Casimir bounds for spins 1 on a polyhedron of 11 triangles and 3 pentagons

All 12 sites have spin s = 1. H = Σ J Sᵢ·Sⱼ over 24 bonds:
J = 1 on the path 1–2–…–12, 1–3, 1–9, 2–6, 4–10, 4–11, 5–7, 5–11, 6–8, 7–11, 7–12, 8–12, 9–12, 10–12
Bound E₀, the lowest of its 531,441 energies, by splitting H into solvable pieces.

Bounds are rounded outwards (lower ones down, upper ones up). Gaps, the slack and its shares come from the printed numbers.

If H is a sum of pieces, E₀ is at least the sum of their lowest eigenvalues. S(A) sums the spins on the sites A, so S(A)² = Σ s(s+1) + 2Σ Sᵢ·Sⱼ. Two such spins of sizes a and b, coupled to c (written a ⊗ b → c), have S(A)·S(B) = [c(c+1) − a(a+1) − b(b+1)]/2. Images are under the 6 symmetries generated by (2 3)(4 6)(7 11)(8 10) and (1 3)(4 9)(5 8)(11 12).

Minimizing each bond, E₀ ≥ −24×1×(1 + 1) = −48. That would need S₇·S(5,6,8,11,12) = −5×2 = −10, below its minimum −6.

A star is a site with some of its neighbours. A linear program shares the couplings among stars:
  0.5 S₇·S(5,6,8,11,12) ≥ −0.5×1×(5 + 1) = −3; likewise S₁₁·S(4,5,7,10,12) and S₁₂·S(7…11)
  0.5 S₄·S(3,5,10,11) ≥ −0.5×1×(4 + 1) = −2.5; likewise S₆·S(2,5,7,8) and S₉·S(1,8,10,12)
  0.5 S₅·S(4,6,7,11) ≥ −0.5×1×(4 + 1) = −2.5; likewise S₈·S(6,7,9,12) and S₁₀·S(4,9,11,12)
  0.5 S₁·S(2,3,9) ≥ −0.5×1×(3 + 1) = −2; likewise S₂·S(1,3,6) and S₃·S(1,2,4)
Pairs in several pieces get their full J: 2×0.5 = 1 on 1–2, 1–9, 4–5, 4–11, 5–7, 7–11 (and pairs equivalent by symmetry). So E₀ ≥ −3×3 − 3×2.5 − 3×2.5 − 3×2 = −30. No weights do better: ⟨Sᵢ·Sⱼ⟩ = −1 on 1–2, 1–3, 2–3, 4–5, 4–10, 4–11, 5–6, 6–7, 6–8, 7–11, 7–12, 8–9, 9–10, 9–12, 11–12; −2 on 1–9, 2–6, 3–4; −1.5 on 5–7, 5–11, 7–8, 8–12, 10–11, 10–12 obeys all such inequalities at this energy. But it makes S(5,7,11)² = 6 + 2×(−2×1.5 − 1) = −2, below its minimum 0.

Adding triangles:
  S₄·S(3,5,10,11) ≥ −1×(4 + 1) = −5; likewise S₆·S(2,5,7,8) and S₉·S(1,8,10,12)
  0.5 S(1,2,3)² ≥ 0
  0.5 S(5,7,11)² ≥ 0; likewise S(7,8,12)² and S(10,11,12)²
Subtract the squares' s(s+1) terms, 6×2 = 12. So E₀ ≥ −3×5 − 12 = −27. Bicliques such as S(4,7)·S(5,11) gain nothing.

Any state's mean energy bounds E₀ from above. A collinear state with 2, 3, 5, 7, 8, 10 down frustrates 1–9, 2–3, 4–11, 5–7, 7–8, 9–12, 11–12 and gives −17×1 + 7×1 = −10. In a coupled state Sᵢ acts as gᵢS(A) (projection theorem), with g = 1 at first. Joining A to B adds the energy K times the product S(A)·S(B), where K = Σ J gᵢgⱼ over the bonds between them:
  Align S(2,4) to 2: g = 1/2.
  Align S(6,11) to 2: g = 1/2.
  Align S(8,10) to 2: g = 1/2.
  S₅ with S(6,11), 1 ⊗ 2 → 1: product (2 − 2 − 6)/2 = −3, K = 2×1×(1/2) = 1, energy −3; g scales by (2 − 3)/2 = −1/2 and 3/2.
  S(5,6,11) with S₁₂, 1 ⊗ 1 → 2: product (6 − 2 − 2)/2 = 1, K = 1×(3/4) = 0.75, energy 0.75; g scales by 1/2 and 1/2.
  S(5,6,11,12) with S₇, 2 ⊗ 1 → 1: product (2 − 6 − 2)/2 = −3, K = 1×(−1/4) + 2×1×(3/8) + 1×(1/2) = 1, energy −3; g scales by (6 − 3)/2 = 3/2 and −1/2.
  S(2,4) with S₃, 2 ⊗ 1 → 1: product (2 − 6 − 2)/2 = −3, K = 2×1×(1/2) = 1, energy −3; g scales by (6 − 3)/2 = 3/2 and −1/2.
  S(5,6,7,11,12) with S(8,10), 1 ⊗ 2 → 1: product (2 − 2 − 6)/2 = −3, K = 2×1×(1/2)×(9/16) + 1×(−1/2)×(1/2) + 2×1×(1/2)×(3/4) = 1.0625, energy −3.1875; g scales by (2 − 3)/2 = −1/2 and 3/2.
  S₁ with S(5,6,7,8,10,11,12), 1 ⊗ 1 → 2: product (6 − 2 − 2)/2 = 1, K = 0, energy 0; g scales by 1/2 and 1/2.
  S(2,3,4) with S₉, 1 ⊗ 1 → 2: product (6 − 2 − 2)/2 = 1, K = 0, energy 0; g scales by 1/2 and 1/2.
  S(1,5,6,7,8,10,11,12) with S(2,3,4,9), 2 ⊗ 2 → 0: product (0 − 6 − 6)/2 = −6, K = 3×1×(3/8)×(1/2) + 1×(−1/4)×(1/2) + 1×(1/2)×(1/2) + 1×(3/32)×(3/8) + 2×1×(−9/64)×(3/8) + 1×(3/8)×(3/8) + 1×(−3/16)×(1/2) = 85/128, energy −255/64.
So E₀ ≤ −3×3 + 0.75 − 3.1875 − 255/64 = −987/64, with S = 0.

method | certified E₀ | relative gap to −17.376
24 bonds | ≥ −48.000 | 176%
+ 156 stars | ≥ −30.000 | 73%
+ 11 triangles | ≥ −27.000 | 55%
+ 12 bicliques | ≥ −27.000 | 55%
+ mixtures of S(A)², S(B)², S(A)·S(B) on pairs, ≤ 6 connected sites, stars or bicliques (0.2 s) | ≥ −20.140 | 16%
SDP, ⟨O†O⟩ ≥ 0 for O linear in the spins (16 moments, <0.1 s) | ≥ −24.799 | 43%
SDP, O quadratic (426 moments, 0.4 s) | ≥ −18.488 | 6.4%
collinear | ≤ −10.000 | 42%
coupled | ≤ −15.421 | 11%
matrix-product state (80 multiplets kept, S = 0, 2 s) | ≤ −17.376 | 0

Uncertified ⟨Sᵢ·Sⱼ⟩, averaged over images, in the matrix-product state (coupled state in brackets): −0.755 (−0.625) on 1–2, −1.042 (−0.895) on 1–9, −0.917 (−0.941) on 4–5, −0.405 (−0.082) on 4–11, −0.649 (−0.516) on 5–7, −0.459 (−0.625) on 7–11. The last split's slack, −17.376 + 27 = 9.624, divides among its pieces by how far their means in that state (from unrounded correlations) exceed their minima:
piece | mean | minimum | share with images
S₄·S(3,5,10,11) | −3.28 | −5 | 54%
0.5 S(5,7,11)² | 1.24 | 0 | 39%
0.5 S(1,2,3)² | 0.74 | 0 | 8%
Rounding makes the shares total 101%.